16 spin-polarized electrons on Haldane's sphere at 2l = 21 with Coulomb repulsion in the n = 2 level

N = 16 spin-polarized electrons share the 22 orbitals of one Landau level on a sphere, a finite shell with l = 21/2. That is one flux quantum above the value 2l = (5/4) N of the conjugate Laughlin ν = 4/5 state. With n_m the number of pairs of angular momentum 2l − m (m odd), and Haldane's pseudopotentials V_m as coefficients,
H = 0.4402 n₁ + 0.4031 n₃ + 0.3443 n₅ + 0.2782 n₇ + 0.2461 n₉ + 0.2265 n₁₁ + 0.2136 n₁₃ + 0.2048 n₁₅ + 0.1991 n₁₇ + 0.1957 n₁₉ + 0.1943 n₂₁.
These are the rounded values for 1/r (in units of e²/εℓ) in the n = 2 Landau level, with r the chord in magnetic lengths ℓ and radius √(17/2). There is no neutralizing background. Bound the ground-state energy E.

Bounds are rounded outwards (lower ones down, upper ones up), and the certificate's constant down. Gaps come from the printed numbers.

The 11 numbers n_m ≥ 0 sum to 120. Spread evenly over the pair states they give 37.693, the mean energy of all 74,613 states. The occupations 1111000011111111111100 of the L_z orbitals give E ≤ 37.307. An unrestricted determinant (0.1 s) gives E ≤ 37.278. The best vector in 2,137 occupation states (0.4 s) gives E ≤ 37.207. Gaps to the best upper bound are given as shares of the 0.486 gained below that mean.

Minimizing ⟨H⟩ over mean n_m, under conditions that every state obeys, bounds E from below. The rank-k density multipole has the square G_k = 16 + 2 Σ R_k(m) n_m ≥ 0, where the 6j symbol in R_k(m) = 22(−1)^m{21/2 21/2 21−m; 21/2 21/2 k} makes it a polynomial in x = (21 − m)(22 − m)/241.5 − 1: R₁ = x, R₂ = (483 x² + 2 x − 161)/320. The six holes form h_m = n_m − (5/11) w_m ≥ 0 pairs in a channel of w_m states, so n₁ ≥ 205/11, n₃ ≥ 185/11, n₅ ≥ 15 and so on.
With G₁ alone, the minimum 34.809 has n₁ = 8.8 and n₇ = 111.2, where R₁ ≈ 0.739, −0.130 and G₁ = 0. Dually, with rounded multipliers, every V_m ≥ 0.3025 + 0.1863 R₁, and Σ R_k n_m ≥ −8, so E ≥ 120·0.3025 − 8·0.1863 ≥ 34.809.
With G₁ and G₂ alone, the minimum 36.013 has n₁ ≈ 34.92, n₉ ≈ 79.37 and n₂₁ = 371/65, where R₂ ≈ 0.326, −0.316, 1.000 and G₁ = G₂ = 0. Dually, again with rounded multipliers, every V_m ≥ 0.3129 + 0.1558 R₁ + 0.0371 R₂, so E ≥ 120·0.3129 − 8·0.1929 ≥ 36.004.
With G₁, …, G₅ alone, the minimum 36.463 has n₁ ≈ 29.69, n₅ ≈ 8.72, n₇ ≈ 45.88 and n₁₃ ≈ 35.71, where R₅ ≈ −0.468, 0.260, −0.205, 0.365 and G₁ = G₂ = G₅ = 0.
With G₁, …, G₆ alone, the minimum 36.888 has n₁ ≈ 20.74, n₃ ≈ 20.67, n₇ ≈ 40.30, n₁₁ ≈ 8.54, n₁₃ ≈ 25.90 and n₂₁ ≈ 3.84, where R₆ ≈ −0.432, 0.356, −0.253, 0.308, −0.103, 1.000 and G₁ = G₂ = G₄ = G₅ = G₆ = 0.
Each row gives the bound, and the multipole that its minimum violates most, both from unrounded n_m.
conditions | E ≥ | gap | worst multipole | time
G_k, k ≤ 1 | 34.809 | 493% | G₂ = −85 | <1 ms
G_k, k ≤ 2 | 36.013 | 246% | G₅ = −82 | <1 ms
G_k, k ≤ 3 | 36.013 | 246% | G₅ = −82 | <1 ms
G_k, k ≤ 4 | 36.013 | 246% | G₅ = −82 | <1 ms
G_k, k ≤ 5 | 36.463 | 153% | G₆ = −43 | <1 ms
G_k, k ≤ 6 | 36.888 | 66% | G₉ = −32 | 1 ms
G_k, k ≤ 8 | 36.888 | 66% | G₉ = −32 | 2 ms
G_k, k ≤ 10 | 36.964 | 50% | G₁₄ = −8.0 | 3 ms
G_k, k ≤ 12 | 36.966 | 50% | G₁₄ = −7.6 | 3 ms
G_k, k ≤ 16 | 36.976 | 48% | G₁₉ = −2.9 | 4 ms
G_k, k ≤ 20 | 36.987 | 45% | all ≥ 0 | 5 ms
all G_k, holes | 37.116 | 19% | all ≥ 0 | 6 ms
Onsager's choice, subtracting the potential's own multipole expansion, gives 36.305 (gap 186%).

A rounded certificate for the full linear program subtracts
0.08027 G₁ + 0.0154 G₂ + 0.0045 G₅ + 0.02601 h₃ + 0.0207 h₅ + 0.0001 h₁₁ + 0.00228 h₁₅ + 0.00772 h₁₇ + 0.01386 h₁₉ + 0.01733 h₂₁
from H, leaving the constant −0.769393 and pair energies ≥ 0.315709. So E ≥ 120·0.315709 − 0.769393 ≥ 37.115. The best trial state's excess of 0.092 over that sits, by unrounded values, in G₂ (60%), G₅ (13%), h₃ (12%) and h₅ (9%), with the other 6% in smaller terms. The unrounded certificate, which isn't printed, proves the stronger 37.116.

For cubic O, O†O + OO† has no three-body part, so it constrains the n_m too. Its positivity for O = a†a†a† (T1: 27 blocks up to 4×4, 50 ms) leaves the bound as it is. Adding O = a†a†a (T2: 31 blocks up to 11×11, 0.1 s) gives 37.147 (gap 12%). In all, 37.147 ≤ E ≤ 37.207, with the lower bound from the run with T2, whose own certificate isn't printed.

The mean n_m for m ≤ 19 at each optimum, and the structure factor from all the unrounded n_m (uncertified):
m | x | spread evenly | linear program | + T1, T2 | best trial
1 | 0.74 | 21.30 | 20.52 | 20.54 | 21.01
3 | 0.42 | 19.22 | 16.82 | 16.82 | 17.25
5 | 0.13 | 17.14 | 15.00 | 15.45 | 15.37
7 | −0.13 | 15.06 | 18.01 | 18.81 | 17.18
9 | −0.35 | 12.99 | 17.28 | 13.77 | 13.14
11 | −0.54 | 10.91 | 9.55 | 12.25 | 13.25
13 | −0.70 | 8.83 | 10.11 | 9.11 | 8.94
15 | −0.83 | 6.75 | 5.91 | 6.43 | 6.84
17 | −0.92 | 4.68 | 4.09 | 4.09 | 4.20
19 | −0.98 | 2.60 | 2.27 | 2.27 | 2.32
G_k/16 for k = 1, …, 12, linear program: 0, 0, 0.84, 0.36, 0, 0.24, 0.50, 0.35, 0.14, 0.42, 0.48, 0.26.
+ T1, T2: 0.00, 0.05, 0.77, 0.33, 0.12, 0.20, 0.37, 0.44, 0.27, 0.24, 0.42, 0.53.
Best trial: 0.00, 0.22, 0.69, 0.20, 0.17, 0.26, 0.29, 0.39, 0.31, 0.23, 0.35, 0.54.

Adding ⟨H⟩ ≤ 37.207 and extremizing each quantity proves that every ground state has 19.32 ≤ ⟨n₁⟩ ≤ 21.80, 16.81 ≤ ⟨n₃⟩ ≤ 19.24, 7.36 ≤ ⟨G₃⟩ ≤ 12.91 and G₁ ≤ 0.729. As L(L + 1) = 120.75 G₁, its angular momentum is L ≤ 8, out of a possible 48.